Stretching zero-point energy of tetrafluorosilane

Consider the 4 bonds of tetrafluorosilane (SMILES F[Si](F)(F)F), leaving out all other motion: 1, 2, 3 and 4 are Si–F (1.590 Å, a = 1.78 Å⁻¹). With Δrᵢ a bond's extension and aᵢ its Morse parameter, let xᵢ = aᵢΔrᵢ ∈ ℝ, pᵢ = −i∂/∂xᵢ and yᵢ = 1 − exp(−xᵢ). Wilson's kinetic matrix and B3LYP/def2-SVP force constants, rounded and without couplings under 0.4%, give symmetric matrices g and f. In cm⁻¹, H = p·gp + y·fy, with

p·gp = 4.72(p₁² + p₂² + p₃² + p₄²) − 1.3(p₁p₂ + p₁p₃ + p₁p₄ + p₂p₃ + p₂p₄ + p₃p₄),
y·fy = 50700(y₁² + y₂² + y₃² + y₄²) + 2100(y₁y₂ + y₁y₃ + y₁y₄ + y₂y₃ + y₂y₄ + y₃y₄).

Bound its lowest eigenvalue E. All claims are about this model, not about experiment.

Bounds, including any figure marked "at least" or "at most", are rounded outwards (lower ones down, upper ones up); within lower bounds, ε and d·η/2 are rounded up, and the bonds' energies down, while the full N is shrunk slightly. The percentages below come from the printed numbers.

Uncoupled, each bond would be a Morse oscillator with energy √(gᵢᵢfᵢᵢ) − gᵢᵢ/4, in all 4·488.007 = 1952.028. Since |2gᵢⱼpᵢpⱼ| ≤ ε(gᵢᵢpᵢ² + gⱼⱼpⱼ²) for ε = |gᵢⱼ|/√(gᵢᵢgⱼⱼ), and likewise for f, paying for the cross terms leaves the shares (0.586, 0.586, 0.586, 0.586) of the gᵢᵢ and (0.937, 0.937, 0.937, 0.937) of the fᵢᵢ. So E ≥ 4·361.79 = 1447.16, and with one quantum in bond 1 the next level is at least 2166.61.

Completing a square with any vector field F(x) gives p·gp ≥ div F − F·g⁻¹F. Take F = N(y − η) for a matrix N with diagonal d, so that div F = Σdᵢ(1 − yᵢ), and put η = f⁻¹d/2. What remains is a quadratic form, and

E ≥ tr N − d·η/2 whenever f − Nᵀg⁻¹N ⪰ 0.

For N = diag(386.2, 386.2, 386.2, 386.2) that matrix has the pivots 16400, 14600, 10900, 20.3, and E ≥ 1544.8 − 2.77. The choice N = √(gf) makes the matrix vanish. Its trace is half the sum of the harmonic frequencies 772.4, 1032.7, 1032.7, 1032.7, which before their rounding is at least 1935.277. It has d = (483.82, 483.82, 483.82, 483.82) and η = (0.00449, 0.00449, 0.00449, 0.00449), whose unrounded values give d·η/2 ≤ 4.347. A rounded version that passes the test exactly is N = [483.8, −32.53, −32.53, −32.53; −32.53, 483.8, −32.53, −32.53; −32.53, −32.53, 483.8, −32.53; −32.53, −32.53, −32.53, 483.8], which gives 1930.85.

From above, take the product of exp(−bᵢ(1 − mᵢ)xᵢ + bᵢyᵢ), with b = (103.6, 103.6, 103.6, 103.6) and means ⟨y⟩ = m = (0.00454, 0.00454, 0.00454, 0.00454). Its energy is 973.54 (kinetic) + 974.32 (variances) + 4.44 (m·fm). Ritz's method multiplies it by polynomials in y. Each distance below is to the best opposite bound, 1930.9674 or 1930.9688, relative to the anharmonic correction 4.347.

method | bound | distance | time
N diagonal | ≥ 1542.03 | 8950% | 20 ms
N full (16 entries) | ≥ 1930.930 | 0.89% | 7 ms
degree 0 (1 function) | ≤ 1952.4 | 493% | 30 ms
degree 2 (15 functions) | ≤ 1931.68 | 16% | 30 ms
degree 4 (70 functions) | ≤ 1930.995 | 0.63% | 40 ms
degree 6 (210 functions) | ≤ 1930.9698 | 0.055% | 70 ms
degree 8 (495 functions) | ≤ 1930.9688 | 0.032% | 50 ms

Temple's inequality, with the variance 0.3019 at degree 8 and the next level's bound 2166.61, gives E ≥ 1930.9674. That beats the full N. So 1930.9674 ≤ E ≤ 1930.9688 for tetrafluorosilane, and the uncoupled value is too high by at least 21.

Relative to the diagonal, bonds 1 and 2 are coupled by −0.138 in g and 0.021 in f, and their y's have correlation −0.084 in the Ritz state. Ignoring it in every pair costs at most 390 from below (N diagonal) and at most 22 from above (a product).

Gaps and ratios use the printed bounds unless stated. Intermediate decimals and uncertified values are each rounded from full precision. The final lower bound is from Temple's inequality. The rounded N that is printed proves less.